A waveguide of width 4 with one bulge

x | 0 | 2 | 8 | 12 | 16 | 18
ceiling | 4 | 6 | 8 | 5 | 5 | 4
floor | 0 | 0 | 0 | 0 | 0 | 0

Two hard walls run straight between these heights, and level beyond them. Bound the eigenvalues λₙ of −∇² below the continuum.

Bounds are rounded outwards (lower ones down, upper ones up), and all levels with the potential V are rounded down. Gaps and percentages come from the printed numbers.

The continuum's edge is π²/16 = 0.6168503. A cross-section of width w costs at least V = π²/w², so the lowest level of −f″ + Vf is a lower bound. Trial states f(x) times the local transverse ground state instead see W = V + (π²(a² + ab + b²)/3 + (a − b)²/4)/w², where a and b are the floor's and ceiling's slopes. So every level of −f″ + Wf is an upper bound (Born–Huang).

x | w | a, b | Ww²
0 to 2 | 4 to 6 | 0, 1 | 4π²/3 + 1/4 = 13.41
2 to 8 | 6 to 8 | 0, 1/3 | 28π²/27 + 1/36 = 10.26
8 to 12 | 8 to 5 | 0, −3/4 | 19π²/16 + 9/64 = 11.86
12 to 16 | 5 | 0, 0 | π² = 9.870
16 to 18 | 5 to 4 | 0, −1/2 | 13π²/12 + 1/16 = 10.75

At the energy edge − κ², the solution that decays on the left starts with f′/f = κ. By Sturm, a level lies lower exactly if f has a node or ends with f′/f < −κ. In unit steps, integrate with each step's least V at κ = 0.62, and with its largest W at κ = 0.57. The integration carries unrounded values.

to x | w there | least V | f′/f | largest W | f′/f
1 | 5 | 0.395 | 0.487 | 0.838 | 0.697
2 | 6 | 0.274 | 0.357 | 0.536 | 0.561
3 | 19/3 | 0.246 | 0.273 | 0.285 | 0.355
4 | 20/3 | 0.222 | 0.206 | 0.256 | 0.234
5 | 7 | 0.201 | 0.145 | 0.231 | 0.139
6 | 22/3 | 0.184 | 0.083 | 0.209 | 0.047
7 | 23/3 | 0.168 | 0.016 | 0.191 | −0.055
8 | 8 | 0.154 | −0.064 | 0.175 | −0.188
9 | 29/4 | 0.154 | −0.154 | 0.226 | −0.316
10 | 13/2 | 0.188 | −0.237 | 0.281 | −0.480
11 | 23/4 | 0.234 | −0.308 | 0.359 | −0.782
12 | 5 | 0.299 | −0.349 | 0.474 | −2.320
13 | 5 | 0.395 | −0.292 | 0.395 | node
14 | 5 | 0.395 | −0.190 | 0.395 | –
15 | 5 | 0.395 | −0.044 | 0.395 | –
16 | 5 | 0.395 | 0.115 | 0.395 | –
17 | 9/2 | 0.395 | 0.243 | 0.531 | –
18 | 4 | 0.487 | 0.390 | 0.672 | –

The first ends above −0.62 with no node, so no level is below 0.2324. The second has a node, so λ₁ ≤ 0.2920. These and finer steps give these levels, where with V only the first is a bound:

step | levels with V | with W
1 | 0.2337, 0.3804, 0.4983, 0.6044 | 0.2849, 0.4587, 0.5634
1/4 | 0.2434, 0.3960, 0.5112, 0.61561 | 0.2713, 0.4395, 0.5450
1/32 | 0.2465, 0.4009, 0.5153, 0.6168454 | 0.2677, 0.4341, 0.5402

Cutting off a lead 1.5 widths down with a Robin wall of coefficient κ leaves a tail that costs at least its threshold minus κ². So λₙ is at least the smaller of that and the cut region's n-th level, which finite elements bound by Lehmann–Goerisch. The same functions, with tails that decay at the rate κ, give upper bounds. Binding is the edge minus the upper bound.

n | κ | lower | upper | binding/edge | gap/binding
1 | 0.5963 | 0.261151 | 0.261152 | 57.7% | 0.00028%
2 | 0.4394 | 0.423688 | 0.423689 | 31.3% | 0.00052%
3 | 0.2974 | 0.528337 | 0.528339 | 14.3% | 0.0023%

Neumann cuts at x = 0 and 18 leave level 4 at or above 0.6358, so exactly three levels lie below the edge. Of the binding energies of the first three, in steps of 1/32, V gives 104%, 112% and 115%, and W gives 98%, 95% and 87%. The stepped V also has one spurious level.